Two coupled potential curves

(a) A particle on the line with two internal states has H = −d²/dx² + [[V₁, C], [C, V₂]] (ħ²/2m = 1), with V₁ = x², V₂ = x² − 6x and C = 5x. Enclose its lowest energy E₀.
(b) As in (a), with V₂ = x² − 6x + 2.
(c) As in (a), with V₂ = x² − 6x + 4.

Bounds are rounded outwards (lower ones down, upper ones up). Gaps and percentages come from the rounded numbers as printed.

(a) Each channel obeys −d²/dx² ≥ W′ − W² with a W of its own. So with Uᵢ = Vᵢ + Wᵢ′ − Wᵢ², H ≥ E if U₁ > E and (U₁ − E)(U₂ − E) ≥ C² everywhere.

Take W₁ = W₂ = x/2 − 2, and E = −96/5. Then
  U₁ − E = 3x²/4 + 2x + 157/10 = (3/4)(x + 4/3)² + 431/30
  U₂ − E = 3x²/4 − 4x + 157/10
  (U₁ − E)(U₂ − E) − C² = 9x⁴/16 − 3x³/2 − 189x²/20 − 157x/5 + 24649/100 = (x − 14/3)²[(9/16)(x + 10/3)² + 61/20] + 4(x − 197/60)² + 188/225
so E₀ ≥ −96/5 = −19.2.

Take W₁ = x/4 − 3/2 and W₂ = 3x/4 − 13/4, and E = −19. Then
  U₁ − E = 15x²/16 + 3x/4 + 17 = (15/16)(x + 2/5)² + 337/20
  U₂ − E = 7x²/16 − 9x/8 + 147/16
  (U₁ − E)(U₂ − E) − C² = 105x⁴/256 − 93x³/128 − 2507x²/256 − 783x/64 + 2499/16 = (x − 22/5)²[(105/256)(x + 123/35)² + 351/140] + (1/16)(x − 45/4)² + 53463/32000
so E₀ ≥ −19.

Upper bound. Put exp(−a(x − bᵢ)²/2) in channel i, with overlap exp(−a(b₁ − b₂)²/4). For a = 1, b₁ = 9/2 and b₂ = 9/2, the channels' energies are 1/2 + 1/2 + 81/4 = 85/4 and 1/2 + 1/2 − 27/4 = −23/4, and their coupling is 45/2. So E₀ ≤ 31/4 − √((27/2)² + 2025/4) = 31/4 − 9√34/2 < −18.489.

So −19.000 ≤ E₀ ≤ −18.489, a gap of 51% of the height above the lower adiabatic curve's minimum (1.00). Numerically (uncertified) E₀ ≈ −18.4964. On the same scale the lower bounds −19.200 and −19.000 miss it by 70% and 50%, and the upper by 0.74%.

(b) Take W₁ = W₂ = x/2 − 2, and E = −53/3. Then
  U₁ − E = 3x²/4 + 2x + 85/6 = (3/4)(x + 4/3)² + 77/6
  U₂ − E = 3x²/4 − 4x + 97/6
  (U₁ − E)(U₂ − E) − C² = 9x⁴/16 − 3x³/2 − 41x²/4 − 73x/3 + 8245/36 = (9/16)(x² − 4x/3 − 15)² + (45/8)(x − 562/135)² + 32287/6480
so E₀ ≥ −53/3 > −17.667.

Take W₁ = x/2 − 7/4 and W₂ = 3x/4 − 13/4, and E = −35/2. Then
  U₁ − E = 3x²/4 + 7x/4 + 239/16 = (3/4)(x + 7/6)² + 167/12
  U₂ − E = 7x²/16 − 9x/8 + 155/16
  (U₁ − E)(U₂ − E) − C² = 21x⁴/64 − 5x³/64 − 3371x²/256 + 19x/128 + 37045/256 = (21/64)(x² − 5x/42 − 41/2)² + (377/1344)(x − 1953/754)² + 475859/96512
so E₀ ≥ −35/2 = −17.5.

For a = 1, b₁ = 9/2 and b₂ = 9/2, the channels' energies are 1/2 + 1/2 + 81/4 = 85/4 and 1/2 + 1/2 − 19/4 = −15/4, and their coupling is 45/2. So E₀ ≤ 35/4 − √((25/2)² + 2025/4) = 35/4 − 5√106/2 < −16.989.

So −17.500 ≤ E₀ ≤ −16.989, a gap of 51% of the height above the lower adiabatic curve's minimum (1.00). Numerically (uncertified) E₀ ≈ −16.9969. On the same scale the lower bounds −17.667 and −17.500 miss it by 67% and 50%, and the upper by 0.79%.

(c) Take W₁ = W₂ = x/2 − 2, and E = −65/4. Then
  U₁ − E = 3x²/4 + 2x + 51/4 = (3/4)(x + 4/3)² + 137/12
  U₂ − E = 3x²/4 − 4x + 67/4
  (U₁ − E)(U₂ − E) − C² = 9x⁴/16 − 3x³/2 − 87x²/8 − 35x/2 + 3417/16 = (x − 14/3)²[(9/16)(x + 10/3)² + 13/8] + 4(x − 77/24)² + 8/9
so E₀ ≥ −65/4 = −16.25.

Take W₁ = 3x/8 − 7/4 and W₂ = 3x/4 − 7/2, and E = −16. Then
  U₁ − E = 55x²/64 + 21x/16 + 213/16 = (55/64)(x + 42/55)² + 5637/440
  U₂ − E = 7x²/16 − 3x/4 + 17/2
  (U₁ − E)(U₂ − E) − C² = 385x⁴/1024 − 9x³/128 − 3291x²/256 + 75x/64 + 3621/32 = (385/1024)(x² − 36x/385 − 86/5)² + (461/6160)(x − 231/922)² + 226903/118016
so E₀ ≥ −16.

For a = 1, b₁ = 9/2 and b₂ = 9/2, the channels' energies are 1/2 + 1/2 + 81/4 = 85/4 and 1/2 + 1/2 − 11/4 = −7/4, and their coupling is 45/2. So E₀ ≤ 39/4 − √((23/2)² + 2025/4) = 39/4 − √2554/2 < −15.518.

So −16.000 ≤ E₀ ≤ −15.518, a gap of 48% of the height above the lower adiabatic curve's minimum (0.998). Numerically (uncertified) E₀ ≈ −15.5286. On the same scale the lower bounds −16.250 and −16.000 miss it by 72% and 47%, and the upper by 1.1%.